Bound states of a network with three attractive vertices and one lead

The wires are AB, AC, AD, BC, DE of length 1; EF of length 2. A half-infinite lead starts at A. A continuous ψ has the energy ∫ψ′² + Σαψ(vertex)², with α = −2 at A, B and E; α = 0 at F; α = 2 at C and D. Count the levels λ = −κ² below the continuum, and bound them.

Bounds on λ and κ are rounded outwards (lower ones down, upper ones up), and for the supersolution κ coth κℓ is rounded down and κ/sinh κℓ up. Percentages and factors come from the printed bounds, and are rounded up.

For given vertex values, named after the vertices, the least energy is approached with ψ linear on the wires and nearly constant on the leads:

A² + 4C² + 4D² − E²/2 + F²/2 − 2AB − 2AC − 2AD − 2BC − 2DE − EF
= (1/2)(F − E)² − (E + D)² + 5(D − A/5)² + (4/5)(A − 5B/4 − 5C/4)² − (5/4)(B + 9C/5)² + (34/5)C².

With two negative squares, there are exactly two negative levels.

Cutting every wire at its midpoint lowers all levels, and forcing ψ = 0 at a vertex's neighbours raises the lowest. Either way, each attractive vertex is left at the centre of a star, whose κ solves one equation.

vertex | cut star | pinned star
A | κ[1 + 3 tanh(κ/2)] = 2, κ ≤ 0.889 | unbound: Σ1/ℓ = 3 ≥ 2
B | κ[2 tanh(κ/2)] = 2, κ ≤ 1.544 | unbound: Σ1/ℓ = 2 ≥ 2
E | κ[tanh(κ/2) + tanh(κ)] = 2, κ ≤ 1.362 | κ[coth(κ) + coth(2κ)] = 2, κ ≥ 0.742

So −2.39 ≤ λ₁ ≤ −0.550.

For given vertex values, the least energy plus κ²∫ψ² is a quadratic form. Its matrix Q has the diagonal α + κ×(leads) + Σκ coth κℓ and the off-diagonals −κ/sinh κℓ. At κ = 0.99, (κ coth κℓ, κ/sinh κℓ) is (1.307, 0.854) for ℓ = 1; (1.028, 0.279) for ℓ = 2. Rounded down and applied to (23, 52, 14, 12, 40, 11), Q gives

A: 2.911×23 − 0.854×(52 + 14 + 12) = 0.341
B: 0.614×52 − 0.854×(23 + 14) = 0.33
C: 4.614×14 − 0.854×(23 + 52) = 0.546
D: 4.614×12 − 0.854×(23 + 40) = 1.566
E: 0.335×40 − 0.854×12 − 0.279×11 = 0.083
F: 1.028×11 − 0.279×40 = 0.148

Such a positive vector with no negative row (a supersolution) makes Q positive semidefinite, so λ₁ ≥ −0.9801. In general Q has one negative pivot for each level below −κ². Take the pivots from A to F.

At κ = 0.984 they are 2.90, 0.355, 0.895, 2.96, 0.080, 0.041, and at 0.983 the negative one is F's −0.034, so −0.9683 ≤ λ₁ ≤ −0.9662.
At κ = 0.912 they are 2.70, 0.243, −1.25, 6.03, 0.097, 0.020, and at 0.911 the negative ones are C's −1.3 and F's −0.0068, so −0.8318 ≤ λ₂ ≤ −0.8299.

Against those upper bounds, κ² of the deepest cut stars overstates the binding energies by at most a factor of 2.5 and a factor of 2.3, and the supersolution, with κ set just above the numerical ground state's, overstates the first by at most 1.5%.

With R the inverse of the zero-energy form's matrix, changing one α by −1/Rᵥᵥ makes that form singular, and a level passes through zero.

vertex | α | Rᵥᵥ | the count becomes
A | −2 | 5/34 | 3 for α < −44/5
B | −2 | −11/34 | 1 for α ≥ 12/11 ≈ 1.09
C | 2 | 5/34 | 3 for α < −24/5
D | 2 | 7/34 | 3 for α < −20/7 ≈ −2.86
E | −2 | −27/34 | 1 for α ≥ −20/27 ≈ −0.741
F | 0 | 41/34 | 3 for α < −34/41 ≈ −0.829